Laser alignment of pyrimidine-2-carbaldehyde at 2 GW/cm²

Treat pyrimidine-2-carbaldehyde (SMILES O=Cc1ncccn1), with the dihedral N–C–C–O near 0°, as a rigid rotor with polarizabilities 15.09, 11.51 and 6.27 Å³ along its principal axes of inertia a, b and c (B3LYP/def2-SVPD), in a linearly polarized, nonresonant laser. With no angular momentum about the polarization, a state is a function of the polarization's direction n = (x, y, z) in that frame. In GHz, with L = −i n×∇ on the unit sphere, rounded rotational constants, a coupling of 0.3163 per Å³·GW/cm² and an isotropic shift dropped,

H = 5.59 L_x² + 1.65 L_y² + 1.27 L_z² − 5.58x² − 3.31y².

Ignoring nuclear spin, bound the ground level E, the distance δ to the lowest level that is odd under n → −n, and the alignment ⟨x²⟩. All claims are about this model, not about experiment.

Bounds, including derived ones, are rounded outwards (lower ones down, upper ones up). Percentages come from the printed numbers.

Write X = x², Y = y² and Z = z², so that X + Y + Z = 1. Since ‖(iL_x − w·yz)ψ‖² ≥ 0, L_x² ≥ w(Z − Y) − w²YZ for any real w, and cyclically for the other axes. The choices w = (−0.204, 0.98, −0.776) give

5.59 L_x² ≥ −1.14036(Z − Y) − 0.23263344YZ,
1.65 L_y² ≥ 1.617(X − Z) − 1.58466ZX,
1.27 L_z² ≥ −0.98552(Y − X) − 0.76476352XY,

so H ≥ U ≈ −2.9775X − 3.1552Y − 2.7574Z − 0.2326YZ − 1.5847ZX − 0.7648XY. A quadratic on a triangle is lowest at a corner, or at a stationary point of an edge or of the inside. The corners give −2.9775, −3.1552 and −2.7574, and the stationary points −3.2712 at (0.569, 0, 0.431), −3.2678 at (0.384, 0.616, 0) and −3.2754 at (0.48, 0.268, 0.251). Hence E ≥ −3.276, where the potential alone gives −5.58.

The table shows what each square is worth, with the other w's optimized again. If the w's add to zero, U is the local energy of the exponential of a quadratic form, as in Barta's method. Slack is the distance to the best upper bound below, −3.14908748, relative to the zero-point energy 2.43.

choice | bound | slack
all three free | −3.276 | 5.2%
sum zero: (−0.204, 0.98, −0.776) | −3.276 | 5.2%
without 5.59 L_x² | −3.498 | 14%
without 1.65 L_y² | −3.693 | 22%
without 1.27 L_z² | −3.571 | 17%

Here the third free parameter gains almost nothing over Barta's form.

From above, a constant has energy −8.89/3, so E ≤ −2.963, too high by 7.7% of the zero-point energy. To converge, keep the spherical harmonics of one parity up to degree J (Ritz's upper bound), and among the rest replace the potential by −5.58. That lowers H and leaves only degree J + 2 coupled, while higher degrees lie above 1.27(J + 4)(J + 5) − 5.58.

J (even, odd) | E | odd level | δ | time
0, 1 | [−3.21, −2.96] | [−1.178, −1.089] | [1.78, 2.13] | 10 ms
2, 3 | [−3.14915, −3.14828] | [−1.16597, −1.16582] | [1.9823, 1.9834] | 10 ms
4, 5 | [−3.14908801, −3.14908748] | [−1.165954532, −1.165954484] | [1.98313, 1.98314] | 10 ms

This passes the three squares at J = 0. Without the laser δ would be 2.92, so it is now 0.68 of that. E is concave in the coefficient 5.58 of −x², with slope −⟨x²⟩. It is at least −3.124006 at 5.52 and −3.174258 at 5.64, and at most −3.149087 midway. So (−3.124006 + 3.149087)/0.06 ≤ ⟨x²⟩ ≤ (−3.149087 + 3.174258)/0.06, and the a axis of pyrimidine-2-carbaldehyde has 0.4180 ≤ ⟨x²⟩ ≤ 0.4196. The last Ritz state has means (0.419, 0.303, 0.278) for (X, Y, Z), uncertified.

Gaps and ratios use the printed bounds unless stated. Intermediate decimals and uncertified values are each rounded from full precision.